Band bottom of a tetragonal array of antidots with space group P4/nmm

A particle in the infinite continuum has H = −∇²/(4π²) + V. The cell is spanned by perpendicular vectors of lengths 1, 1 and 0.8. With centres in fractional coordinates, V = 0.5 in balls of radius 0.22 centred at (1/4, 1/4, 0.15) and (3/4, 3/4, 0.85); and V = 0 elsewhere. Bound its least energy E₀.

Bounds are rounded outwards (lower ones down, upper ones up), and each term in a sum's upper bound is rounded up. Percentage widths come from the printed numbers.

The balls fill f = 2×(4π/3)×0.22³/0.8 ≈ 0.1115056 of the cell. So ⟨V⟩ ≈ 0.0557528, its variance is σ² ≈ 0.024768, and 0 ≤ E₀ ≤ 0.05576. Wave vectors are listed in the reciprocal basis, so exp(2πi G·r) is periodic for integers G = (h, j, l), and |G|² = h² + j² + 1.5625l². The ground state is periodic, and every wave but the constant has kinetic energy t = |G|² ≥ 1. Temple's bound is ⟨V⟩ − σ²/(1 − ⟨V⟩) ≥ 0.0295. Capping all those t at 1 lowers H to 1 + V minus the projector on the constant. So E is a lower bound if 1 + V − E is positive, with harmonic mean at least 1. At E = 0.03813 that mean is 1/(0.1115056/1.46187 + 0.8884944/0.96187) ≈ 1.000008.

The Fourier coefficients are V(G) = V f F S, where F = 3(sin x − x cos x)/x³ at x = 2π|G| × radius, and S is the mean of exp(−2πi G·r) over the centres. Let w sum |V(G)|² over a set of equivalent G, so that by Parseval the w total σ². Among the first shells, it vanishes for (1, 0, 0) and (2, 1, 0). Off the constant, H ≥ t, so by the Schur complement any E below 1 with Σ w/(t − E) ≤ ⟨V⟩ − E is a lower bound. Try E = 0.04746, with F and w calculated from unrounded values:

G | count | t | x | F | S | w | w/(t − 0.04746) ≤
(0, 0, 1) | 2 | 1.5625 | 1.73 | 0.732 | 0.588 | 0.0011495 | 0.000759
(1, 1, 0) | 4 | 2 | 1.95 | 0.666 | −1 | 0.005523 | 0.002829
(1, 0, 1) | 8 | 2.5625 | 2.21 | 0.589 | −0.809 | 0.005640 | 0.002243
(1, 1, 1) | 8 | 3.5625 | 2.61 | 0.465 | −0.588 | 0.001861 | 0.000530
(2, 0, 0) | 4 | 4 | 2.76 | 0.417 | −1 | 0.002164 | 0.000548
(2, 0, 1) | 8 | 5.5625 | 3.26 | 0.270 | −0.588 | 0.000626 | 0.000114

The remaining 0.007805, or 32% of σ², has t ≥ 6.25 and adds at most 0.001259. The total, 0.008282, is under ⟨V⟩ − E ≥ 0.008292, so E₀ ≥ 0.04746, which beats 0.03813.

Now keep all waves below t = Λ, and write [g] for a function's matrix in them. Schur's bound subtracts ([V²] − [V]²)/(Λ − E) from [V]. Capping the kinetic energy at Λ replaces [V] by [1/(Λ + V − E)]⁻¹ − Λ + E, since a positive g is at least [1/g]⁻¹. Either way, E is a lower bound if t plus that matrix has no eigenvalue below E.

waves | Λ | Ritz (upper) | Schur | capped | width/(⟨V⟩ − E₀) | time
1 | 1 | 0.056 | 0.030 | 0.038 | 276% | 2 ms
19 | 3.56 | 0.0505 | 0.0475 | 0.0477 | 43% | 3 ms
47 | 6.25 | 0.0496 | 0.0485 | 0.0485 | 17% | 6 ms
153 | 13 | 0.04937 | 0.04896 | 0.04897 | 6.1% | 25 ms
395 | 24.25 | 0.04926 | 0.04912 | 0.04912 | 2.1% | 0.2 s
1011 | 45 | 0.049239 | 0.049182 | 0.049182 | 0.88% | 2.1 s

So 0.049182 ≤ E₀ ≤ 0.049239. The table's percentages take ⟨V⟩ − E₀ as 0.0065138. From 153 waves on, the width falls about as Λ^−1.6. The Ritz state has kinetic energy 0.0058, and 8.7% of its weight in the balls, which fill 11%.

Second-order perturbation theory has Σw/t ≈ 0.000736 + 0.002762 + 0.002201 + 0.000522 + 0.000541 + 0.000113, plus at most 0.001249. Its energy, in [0.04762, 0.04888], is provably too low.

At other strengths:

V scaled by | ⟨V⟩ | capped, one wave | E₀ from 395 waves
−1 | −0.05575 | −0.09388 | [−0.06416, −0.06398]
0.25 | 0.01394 | 0.01252 | [0.013487, 0.013497]
1 | 0.05575 | 0.03813 | [0.04912, 0.04926]
4 | 0.22301 | 0.07627 | [0.1439, 0.1454]